An exciton in a polarizable monolayer in a magnetic field

The Rytova–Keldysh attraction with screening length r₀ = 1 is v = ∫₀^∞ e^(−t) dt/√(r² + t²). In excitonic units the relative motion in the continuum plane has H = −½∇² + V, with V = −v + 0.0000125r² for equal masses and zero pseudomomentum in a field B = 0.01. Enclose E, the lowest level with angular momentum m = 2.

Bounds are rounded outwards (lower ones down, upper ones up), and coefficients so as to lower each tangent and raise the parabola. Gaps and percentages come from the printed numbers.

On radial functions, with measure r dr, H = −½(d²/dr² + (1/r)d/dr) + 2/r² + V. Near 0, v ≈ ln(1.123/r) + r, and far out v ≈ 1/r − 1/r³. Since V ≥ −1/r, the Coulomb level with no nodes, n = 5/2, gives E ≥ −1²/(2·2.5²) = −2/25. V is convex in 1/r, so it lies above its tangent at r = 6.7, −0.0034 − 0.9547/r. Hence E ≥ −0.0034 − 0.9547²/(2·2.5²) ≥ −0.0764. V is concave in r², so it lies below the parabola −0.1636 + 0.0006765r² that touches at r = 9. Its frequency is ω = √0.001353, so E ≤ −0.1636 + 3ω ≤ −0.0532.

The positive function ψ = r² (r + 2.5)^(0.325) exp(−0.41r) has
  Hψ/ψ = V − 0.08405 + 0.7/r + 0.45825/(r + 2.5) + 0.1096875/(r + 2.5)².
Interval arithmetic shows that this exceeds −0.0747 everywhere, so by Barta's theorem E does too.
Some values, each from the unrounded v:
r | r·v | V | tangent | parabola | Hψ/ψ
0.2 | 0.379 | −1.90 | −4.78 | −0.164 | 1.70
0.8 | 0.705 | −0.881 | −1.20 | −0.163 | 0.0590
2 | 0.881 | −0.441 | −0.481 | −0.161 | −0.0673
4 | 0.955 | −0.238 | −0.242 | −0.153 | −0.0744
6 | 0.977 | −0.162 | −0.163 | −0.139 | −0.0743
8 | 0.986 | −0.122 | −0.123 | −0.120 | −0.0744
10 | 0.991 | −0.0978 | −0.0989 | −0.0960 | −0.0745
20 | 0.998 | −0.0449 | −0.0511 | 0.107 | −0.0733
40 | 0.999 | −0.00498 | −0.0273 | 0.919 | −0.0607

Temple's E ≥ ⟨H⟩ − variance/(ρ − ⟨H⟩) needs a floor ρ under all but one level of m = 2. The tangent at r = 12, with n = 7/2, gives 0.00436 − 1.025²/(2·3.5²) ≥ −0.03853. That is used as ρ. The trial φ = r² (1 + 0.5r)exp(−0.5r) has Hφ = r² (0.75 − 0.0625r)exp(−0.5r) + Vφ, so ⟨H⟩ ≈ 0.0750 − 0.1497 + 0.0008 = −0.0739, the first term being kinetic, with variance 6.82e-5. Subtracting 6.82e-5/0.0354 gives E ≥ −0.0759.

Lehmann's and Ritz's bounds from r² (1 + αr)exp(−αr), with a geometric sequence of α chosen afresh in each row. The moments (uncertified) are Ritz's, and the variance is that of the mixture with the highest Temple bound. Gaps are relative to the last ⟨v⟩.
functions | first α | ratio | ⟨r⟩ | ⟨v⟩ | variance | lower | upper | gap/⟨v⟩ | seconds, given the α
1 | 0.5 | – | 7.54 | 0.150 | 6.8e-5 | −0.0759 | −0.0739 | 0.014 | 0.008
2 | 0.46 | 2 | 7.91 | 0.145 | 2.1e-6 | −0.074323 | −0.074264 | 4.1e-4 | 0.01
3 | 0.46 | 1.5 | 7.87 | 0.146 | 1.4e-6 | −0.074299 | −0.074263 | 2.5e-4 | 0.01
5 | 0.3 | 1.5 | 7.92 | 0.145 | 1.6e-7 | −0.0742756 | −0.0742719 | 2.6e-5 | 0.1
8 | 0.2 | 1.5 | 7.92 | 0.145 | 6.3e-9 | −0.07427224 | −0.07427209 | 1.0e-6 | 0.02
12 | 0.2 | 1.3 | 7.92 | 0.145 | 2.4e-10 | −0.0742721428 | −0.0742721360 | 4.7e-8 | 0.03

So −0.0742721428 ≤ E ≤ −0.0742721360. Half of the variance comes from r < 2.1 with one function, and from r < 0.25 with 12. Relative to ⟨v⟩, the earlier lower bounds fall short of the best upper one by 4.0% (Coulomb), 1.5% (tangent) and 0.30% (Barta).

Varying B:
B | tangent | parabola | lower | upper
0.0035 | −0.0769 | −0.0541 | −0.07508 | −0.07507
0.007 | −0.0767 | −0.0537 | −0.07474 | −0.07473
0.01 | −0.0764 | −0.0532 | −0.07428 | −0.07427
0.014 | −0.0759 | −0.0522 | −0.07342 | −0.07341
0.028 | −0.0729 | −0.0468 | −0.06856 | −0.06855